The hyperfine ground state of a colour centre with 13 nuclei

A spin 1, S₁, has H = Σ A S₁·I (model values, MHz) with 1 × ¹⁵N (I = 1/2, A = 50), 1 × ¹³C (I = 1/2, A = 30), 3 × ¹³C (I = 1/2, A = 24), 1 × ¹³C (I = 1/2, A = 12), 1 × ¹³C (I = 1/2, A = 5), 3 × ¹³C (I = 1/2, A = 3) and 3 × ¹³C (I = 1/2, A = 1). Bound the lowest energy E₀.

Bounds are rounded outwards (lower ones down, upper ones up), term by term in the sums for δ. Errors come from the printed bounds.

E₀ is at least the sum of the minima of H's parts, and for spins a ≤ b a dot product lies between −a(b+1) and ab. Nucleus by nucleus, E₀ ≥ −50×(1/2)×(1 + 1) − 30×(1/2)×(1 + 1) − 3×24×(1/2)×(1 + 1) − 12×(1/2)×(1 + 1) − 5×(1/2)×(1 + 1) − 3×3×(1/2)×(1 + 1) − 3×1×(1/2)×(1 + 1) = −181.

Call the groups' total spins S₂ to S₈. A star of bonds has no sign problem, so by Perron–Frobenius the ground state has each at its largest size, K = 1/2 for S₂, 1/2 for S₃, 3×1/2 = 3/2 for S₄, 1/2 for S₅, 1/2 for S₆, 3×1/2 = 3/2 for S₇ and 3×1/2 = 3/2 for S₈. Lieb–Mattis gives its total spin, S = |1/2 + 1/2 + 3/2 + 1/2 + 1/2 + 3/2 + 3/2 − 1| = 11/2. The collinear state gives E₀ ≤ −1×(50×1/2 + 30×1/2 + 24×3/2 + 12×1/2 + 5×1/2 + 3×3/2 + 1×3/2) = −90.5, and group by group E₀ ≥ −50×(1/2)×(1 + 1) − 30×(1/2)×(1 + 1) − 24×1×(3/2 + 1) − 12×(1/2)×(1 + 1) − 5×(1/2)×(1 + 1) − 3×1×(3/2 + 1) − 1×1×(3/2 + 1) = −167.

Slice the couplings into nested layers, each with one coupling to a sum of spins S(…):
  20 S₁·S₂ ≥ −20×(1/2)×(1 + 1) = −20
  6 S₁·S(2,3) ≥ −6×1×(1 + 1) = −12
  12 S₁·S(2,3,4) ≥ −12×1×(5/2 + 1) = −42
  7 S₁·S(2,3,4,5) ≥ −7×1×(3 + 1) = −28
  2 S₁·S(2…6) ≥ −2×1×(7/2 + 1) = −9
  2 S₁·S(2…7) ≥ −2×1×(5 + 1) = −12
  S₁·S(2…8) ≥ −1×1×(13/2 + 1) = −7.5
So E₀ ≥ −130.5.

Split S₁ into 2 spins 1/2, and minimize each alone. For spin 1/2 and A > 0 the ground state has every group up and the central spin down, mixed with single flip-flops. Its energy is −ΣAK/2 − δ, where the secular equation reads δ = Σ A²K/(2ΣAK + 2δ − A). Here 2ΣAK = 181 and A²K = 50²×1/2 = 1250, 30²×1/2 = 450, 24²×3/2 = 864, 12²×1/2 = 72, 5²×1/2 = 12.5, 3²×3/2 = 13.5, 1²×3/2 = 1.5. The right side falls with δ, so upper and lower bounds alternate, starting from half the largest A:
  δ ≤ 25 gives δ ≥ 1250/181 + 450/201 + 864/207 + 72/219 + 12.5/226 + 13.5/228 + 1.5/230 ≥ 6.9 + 2.23 + 4.17 + 0.32 + 0.05 + 0.05 + 0.006 = 13.726
  δ ≥ 13.726 gives δ ≤ 1250/158.452 + 450/178.452 + 864/184.452 + 72/196.452 + 12.5/203.452 + 13.5/205.452 + 1.5/207.452 ≤ 7.89 + 2.53 + 4.69 + 0.37 + 0.07 + 0.07 + 0.008 = 15.628
  δ ≤ 15.628 gives δ ≥ 1250/162.256 + 450/182.256 + 864/188.256 + 72/200.256 + 12.5/207.256 + 13.5/209.256 + 1.5/211.256 ≥ 7.703 + 2.469 + 4.589 + 0.359 + 0.06 + 0.064 + 0.007 = 15.251
  δ ≥ 15.251 gives δ ≤ 1250/161.502 + 450/181.502 + 864/187.502 + 72/199.502 + 12.5/206.502 + 13.5/208.502 + 1.5/210.502 ≤ 7.74 + 2.48 + 4.608 + 0.361 + 0.061 + 0.065 + 0.008 = 15.323
So E₀ ≥ −2×(181/4 + 15.323) = −121.146.

From above, couple spins of sizes a and b to c (a ⊗ b → c), step by step. In a coupled state Sᵢ acts as gᵢS(X) (projection theorem), with g = 1 at first. Joining X to Y adds the energy G times the product S(X)·S(Y), where G = Σ A gᵢgⱼ over the bonds between them:
  Align S(2,3,4) to 5/2: g = 1/5 for spin 1/2 and 3/5 for spin 3/2.
  Align S(5,6,7,8) to 4: g = 1/8 for spin 1/2 and 3/8 for spin 3/2.
  S₁ with S(2,3,4), 1 ⊗ 5/2 → 3/2: product (3.75 − 2 − 8.75)/2 = −3.5, G = 50×(1/5) + 30×(1/5) + 24×(3/5) = 30.4, energy −106.4; g scales by (2 − 3.5)/3.75 = −2/5 and 7/5.
  S(1,2,3,4) with S(5,6,7,8), 3/2 ⊗ 4 → 11/2: product (35.75 − 3.75 − 20)/2 = 6, G = 12×(−2/5)×(1/8) + 5×(−2/5)×(1/8) + 3×(−2/5)×(3/8) + 1×(−2/5)×(3/8) = −1.45, energy −8.7.
So E₀ ≤ −106.4 − 8.7 = −115.1, with S = 11/2.

Diagonalizing 32 states certifies −119.39 ≤ E₀ ≤ −119.38 MHz. Measured from the upper end, and relative to the 28.88 that it gains below the collinear state, the errors are 213% for nuclei, 165% for groups, 39% for layers, 6.1% for δ and 15% for the coupled state. At total Sᶻ = 11/2, ⟨Sᶻ⟩ ≈ −0.683 for S₁, 0.371 for S₂, 0.441 for S₃, 1.385 for S₄, 0.491 for S₅, 0.498 for S₆, 1.498 for S₇ and 1.500 for S₈, which add up to it apart from rounding.